Quantum bond vibrations in a C₃₀H₁₈ skeleton with seven six-membered rings

In a Su–Schrieffer–Heeger model without Coulomb terms, 30 π electrons in all, each of spin ½, move on 30 carbon atoms, bonded along 1–2–3–4–5–6–7–8–9–10–1, 4–9, 5–22–21–20–19–6, 7–14–15–16–17–18–13–14, 8–11–12–13, 20–26–27–28–29–30–25–26, 21–23–24–25. The one-electron matrix h has −t on each of the 36 bonds, and each t is the coordinate of its own untruncated oscillator, with the potential (t − 1)²/κ and the quantum ω. In units of an unstrained bond's hopping, κ = 0.4 and ω = 0.1. Enclose the ground energy E, counted from the free oscillators' zero-point energy.

Bounds are rounded outwards (lower ones down, upper ones up), and both terms of a bond's energy are rounded so as to lower it. The tables' gaps come from the printed numbers.

At t = 1, det(x + h) = (x − 1)(x + 1)(x² − 2)(x²⁶ − 33x²⁴ + 475x²² − 3934x²⁰ + 20833x¹⁸ − 74170x¹⁶ + 181769x¹⁴ − 308816x¹² + 361555x¹⁰ − 286227x⁸ + 147924x⁶ − 46955x⁴ + 8149x² − 578). The occupied Hückel levels are −2.603, −2.386, −2.189, −1.942, −1.719, −1.589, −1.414, −1.363, −1.233, −1.128, −1.000, −0.838, −0.717, −0.639, −0.458, which before rounding give −42.438. A Lewis structure that doubles 1–10, 2–3, 4–9, 5–22, 6–19, 7–8, 11–12, 13–18, 14–15, 16–17, 20–21, 23–24, 25–30, 26–27, 28–29, at t = 1.4, gives E ≤ −15·2.4 = −36.

At any geometry the electrons' energy is at least −tr|X|, with X = h − μ, and tr|X| ≤ tr(A + XA⁻¹X)/2 for every matrix A > 0. That is quadratic in the t's, so H lies above a set of softened harmonic oscillators. For μ = 0 and a diagonal A, each atom adds −A/2. A bond gains −ct², with c the mean of 1/A on its two atoms, and its ground energy is −c/(1 − κc) + (ω/2)(√(1 − κc) − 1).
A = 2, as in McClelland's bound, gives E ≥ −30·1 − 36(0.625 + 0.0053) = −52.6908. Better, take A = 1.8 on the 18 atoms with two bonds and 2.2 on the twelve atoms with three bonds:
eleven bonds of type 2–2: c = 5/9, 1 − κc = 7/9, energy −0.7143 − 0.006
14 bonds of type 2–3: c = 50/99, 1 − κc = 79/99, energy −0.633 − 0.0054
eleven bonds of type 3–3: c = 5/11, 1 − κc = 9/11, energy −0.5556 − 0.0048
So E ≥ −(18·1.8 + 12·2.2)/2 − 11·0.7203 − 14·0.6384 − 11·0.5604 = −52.4253.

From above, relaxing the bonds to t = 1 + κp, with p the bond order, moves the levels to −3.17, −2.93, −2.70, −2.42, −2.15, −1.98, −1.75, −1.70, −1.51, −1.39, −1.26, −1.06, −0.93, −0.81, −0.61, at an elastic cost of 5.136. From the unrounded levels, that determinant gives E ≤ −47.562, and mixing in states with one phonon and one electron–hole pair gives E ≤ −47.635 (50 ms). The unrounded levels' HOMO–LUMO gap goes from 0.916 to 1.215. The tables give upper minus lower bound relative to the upper bound's gain over Hückel, here 5.197. The choice A = |X|, with μ at the Fermi level, makes the inequality exact at one geometry. At the relaxed one its diagonal is 1.68, 1.68, 1.64, 1.93, 1.93, 1.93, 1.87, 1.91, 1.93, 1.64, 1.64, 1.62, 1.97, 1.94, 1.63, 1.68, 1.68, 1.62, 1.57, 1.93, 1.96, 1.57, 1.62, 1.62, 1.96, 1.93, 1.64, 1.67, 1.68, 1.63. The first two rows are worked above, and each later bound is a separate certificate with a full matrix A.
A | E ≥ | gap
a number | −52.6908 | 97%
by number of bonds | −52.4253 | 92%
|X| with every t ≈ 1.24 | −47.879 | 4.7%
|X| at the relaxed geometry | −47.837 | 3.9%
optimized (10 ms) | −47.835 | 3.8%

At the relaxed geometry the comparison potential touches the true one and is convex, so for classical nuclei that geometry is the global minimum (to 10⁻⁶ in energy). The optimized A leaves frequencies of 0.79 to 0.91 times ω. Against the determinant it loses 0.273, 0.65% of that in the potential's minimum and 99.35% in zero-point energy, while the phonon admixture gains 0.073. Uncertified:
bonds | Hückel p | relaxed t | mean t in the lower bound
1–2 | 0.64 | 1.25 | 1.25
1–10, 2–3 | 0.69 | 1.28 | 1.28
3–4, 9–10, 21–22 | 0.60 | 1.24 | 1.24
4–5 | 0.43 | 1.16 | 1.16
4–9 | 0.56 | 1.23 | 1.23
5–6, 20–21 | 0.52 | 1.21 | 1.21
5–22 | 0.64 | 1.26 | 1.26
6–7, 20–26 | 0.45 | 1.17 | 1.17
6–19, 19–20 | 0.62 | 1.25 | 1.25
7–8 | 0.60 | 1.25 | 1.25
7–14 | 0.50 | 1.20 | 1.20
8–9 | 0.43 | 1.17 | 1.17
8–11 | 0.55 | 1.21 | 1.21
11–12 | 0.74 | 1.30 | 1.30
12–13 | 0.53 | 1.21 | 1.21
13–14 | 0.53 | 1.22 | 1.21
13–18 | 0.56 | 1.22 | 1.22
14–15 | 0.57 | 1.23 | 1.23
15–16 | 0.71 | 1.29 | 1.29
16–17 | 0.61 | 1.24 | 1.24
17–18 | 0.72 | 1.29 | 1.29
21–23, 24–25 | 0.50 | 1.19 | 1.19
23–24 | 0.78 | 1.32 | 1.32
25–26 | 0.54 | 1.22 | 1.22
25–30 | 0.58 | 1.23 | 1.23
26–27 | 0.59 | 1.24 | 1.24
27–28, 29–30 | 0.70 | 1.28 | 1.28
28–29 | 0.63 | 1.25 | 1.25

one change | range of relaxed t | E ≥, relaxed A | E ≥, optimized A | E ≤ | gap
ω = 0.03 | as above | −47.645 | −47.645 | −47.585 | 1.2%
ω = 0.3 | as above | −48.385 | −48.369 | −47.759 | 11%
ω = 0.5 | as above | −48.933 | −48.891 | −47.863 | 19%
ω = 1 | as above | −50.303 | −50.151 | −48.067 | 37%
κ = 0.1 | 1.04 to 1.08 | −43.793 | −43.793 | −43.738 | 4.2%
κ = 0.2 | 1.08 to 1.16 | −45.145 | −45.144 | −45.037 | 4.1%
κ = 0.3 | 1.12 to 1.24 | −46.492 | −46.491 | −46.336 | 4.0%
κ = 1.2 | 1.44 to 2.01 | −58.539 | −58.531 | −58.034 | 3.2%
κ = 1.5 | 1.53 to 2.28 | −62.544 | −62.534 | −61.947 | 3.0%